A ground-state bootstrap for a spin-½ chain with XXX, XZ, ZX and YY terms

Each site n ∈ ℤ has a spin ½, with Pauli matrices Xₙ, Yₙ, Zₙ, and

H = Σₙ [XₙXₙ₊₁Xₙ₊₂ − 0.5 (XₙZₙ₊₁ + ZₙXₙ₊₁) − YₙYₙ₊₁].

Without a trial state, bound ⟨XₙZₙ₊₁⟩ and the energy per site, e, in every translation-invariant ground state.

Bounds are rounded outwards (lower ones down, upper ones up). Widths and percentages come from the printed bounds.

A ground state is stationary and no local operator A can lower its energy, so ⟨[H, A]⟩ = 0 and ⟨A†[H, A]⟩ ≥ 0. Here

[H, Xₙ] = 2i(−0.5Xₙ₋₁Yₙ + Yₙ₋₁Zₙ − 0.5YₙXₙ₊₁ + ZₙYₙ₊₁),
[H, Yₙ] = 2i(0.5Xₙ₋₁Xₙ − 0.5Zₙ₋₁Zₙ + 0.5XₙXₙ₊₁ − 0.5ZₙZₙ₊₁ + Xₙ₋₂Xₙ₋₁Zₙ + Xₙ₋₁ZₙXₙ₊₁ + ZₙXₙ₊₁Xₙ₊₂),
[H, Zₙ] = 2i(−Yₙ₋₁Xₙ + 0.5Zₙ₋₁Yₙ − XₙYₙ₊₁ + 0.5YₙZₙ₊₁ − Xₙ₋₂Xₙ₋₁Yₙ − Xₙ₋₁YₙXₙ₊₁ − YₙXₙ₊₁Xₙ₊₂).

A semidefinite program over locally translation-invariant density matrices on four spins gives only ⟨XₙZₙ₊₁⟩ ≥ −0.708. Each line adds one equation, or the real part of one inequality, rescaled and with its strings translated to the origin. It was picked for its gain and brevity, from up to 12 violated ones tried at that step. Its value at the previous optimum and the program's new bound follow.
- A = X₂ − iY₁Z₂: ⟨X₁Z₂ + 2Y₁Y₂ − Y₁Y₃ − X₁X₂X₃⟩ ≥ 1 (was −0.71), and now ⟨XₙZₙ₊₁⟩ ≥ −0.484.
- A = Y₁X₂: ⟨X₁ + 2Z₁ + 2X₁Z₂ + 2Z₁X₃ + X₁X₂X₃ − Y₁Y₂X₃ + 2Y₁Z₂Y₃ − Z₁Z₂X₃ + 2X₁X₂Z₃X₄⟩ = 0 (was −2.36), and now ⟨XₙZₙ₊₁⟩ ≥ −0.380.
- A = Y₁ + Y₂ − 2iX₁X₂: ⟨7X₁Z₂ + 4Y₁Y₂ + 7Z₁X₂ − 4X₁X₃ − 6X₁X₂X₃ + 2X₁Z₂Z₃ + 2Z₁Z₂X₃⟩ ≥ 4 (was 0.54), and now ⟨XₙZₙ₊₁⟩ ≥ −0.330.
- A = Z₁Y₂: ⟨2X₁ + Z₁ + 2Y₁X₂Y₃ − Z₁X₂X₃ − Z₁Y₂Y₃ + Z₁Z₂Z₃ + 2X₁X₂Y₃Y₄ − 2Z₁Z₂X₃X₄⟩ = 0 (was −0.61), and now ⟨XₙZₙ₊₁⟩ ≥ −0.322.

Starting afresh from ⟨XₙZₙ₊₁⟩ ≤ 0.708:
- A = Y₁X₂: ⟨X₁ + 2Z₁ + 2X₁Z₂ + 2Z₁X₃ + X₁X₂X₃ − Y₁Y₂X₃ + 2Y₁Z₂Y₃ − Z₁Z₂X₃ + 2X₁X₂Z₃X₄⟩ = 0 (was 1.41), and now ⟨XₙZₙ₊₁⟩ ≤ 0.697.
- A = 2X₁ + Z₂ + 2iY₁X₂: ⟨11X₁Z₂ − 40Y₁Y₂ − 25Z₁X₂ + 8X₁X₃ + 8Y₁Y₃ + 30X₁X₂X₃ + 8X₁Z₂Z₃ + 8Z₁Z₂X₃⟩ ≤ −16 (was 12.87), and now ⟨XₙZₙ₊₁⟩ ≤ 0.691.
- A = Y₁Z₂: ⟨2X₁ + Z₁ − X₁X₂Z₃ + 2Y₁X₂Y₃ − Y₁Y₂Z₃ + Z₁Z₂Z₃ − 2X₁X₂Z₃Z₄ + 2Y₁Y₂X₃X₄⟩ = 0 (was −1.09), and now ⟨XₙZₙ₊₁⟩ ≤ 0.681.
- A = X₁Y₂X₃: ⟨Z₁ + X₁X₂ + X₁Z₃ + Z₁X₃ + X₁Z₂X₄ + X₁Z₃X₄ − X₁Y₂Y₃X₄ + X₁Y₂Z₃Y₄ + Y₁Z₂Y₃X₄⟩ = 0 (was −0.50), and now ⟨XₙZₙ₊₁⟩ ≤ 0.675.

Starting afresh from e ≤ 1.434:
- A = Z₁ + iX₁Y₂: ⟨X₁Z₂ + 2Y₁Y₂ − Y₁Y₃ − 3X₁X₂X₃ − X₁Z₂Z₃ − Z₁Z₂X₃⟩ ≥ 1 (was −4.98), and now e ≤ 0.272.
- A = Y₁ − 2iX₁X₂: ⟨5X₁Z₂ + 6Y₁Y₂ + 5Z₁X₂ − 2X₁X₃ − 3X₁X₂X₃⟩ ≥ 2 (was −4.07), and now e ≤ 0.023.
- A = X₁Z₂ + 2Z₁X₂: ⟨X₁Z₂ + 10Y₁Y₂ + 4Z₁X₂ + 8Y₁Y₃ − 15X₁X₂X₃ + 4X₁Z₂Z₃ + 4Z₁Z₂X₃⟩ ≥ 0 (was −8.57), and now e ≤ −0.125.

The state may be averaged over complex conjugation and over the Pauli strings that commute with H, which settles many equations. With the remaining ones that fit the window (for single strings A within it), and the inequalities of all A on k adjacent spins, the bounds are as follows. Widths are those of e, relative to the estimate |e| ≈ 1.50258 from the trial state below.

spins | k | equations | ⟨XₙZₙ₊₁⟩ | e | width / |e| | time
3 | 1 | 1 | −0.675 to 0.708 | −2.098 to 0.001 | 140% | 0.08 s
4 | 2 | 6 | −0.235 to 0.649 | −1.631 to −0.687 | 63% | 0.2 s
5 | 3 | 28 | 0.044 to 0.508 | −1.606 to −1.023 | 39% | 2 s
6 | 3 | 120 | 0.089 to 0.479 | −1.550 to −1.079 | 31% | 30 s

A matrix-product state of bond dimension 32 has ⟨XₙZₙ₊₁⟩ = 0.3886 and proves e ≤ −1.50258. On five spins:

conditions | ⟨XₙZₙ₊₁⟩
equations only | −0.572 to 0.580
equations, k = 1 | −0.487 to 0.580
equations, k = 2 | −0.151 to 0.570
equations, k = 3 | 0.044 to 0.508
e ≤ −1.50258 only | 0.104 to 0.545
equations, k = 3, e ≤ −1.50258 | 0.205 to 0.469

On five spins positivity alone gives e ≥ −1.606, and commutators add nothing to these digits. Without a trial state, the best bounds are 0.089 ≤ ⟨XₙZₙ₊₁⟩ ≤ 0.479 and −1.550 ≤ e ≤ −1.079. They come from the first table's row for six spins. The programs' certificates are not printed.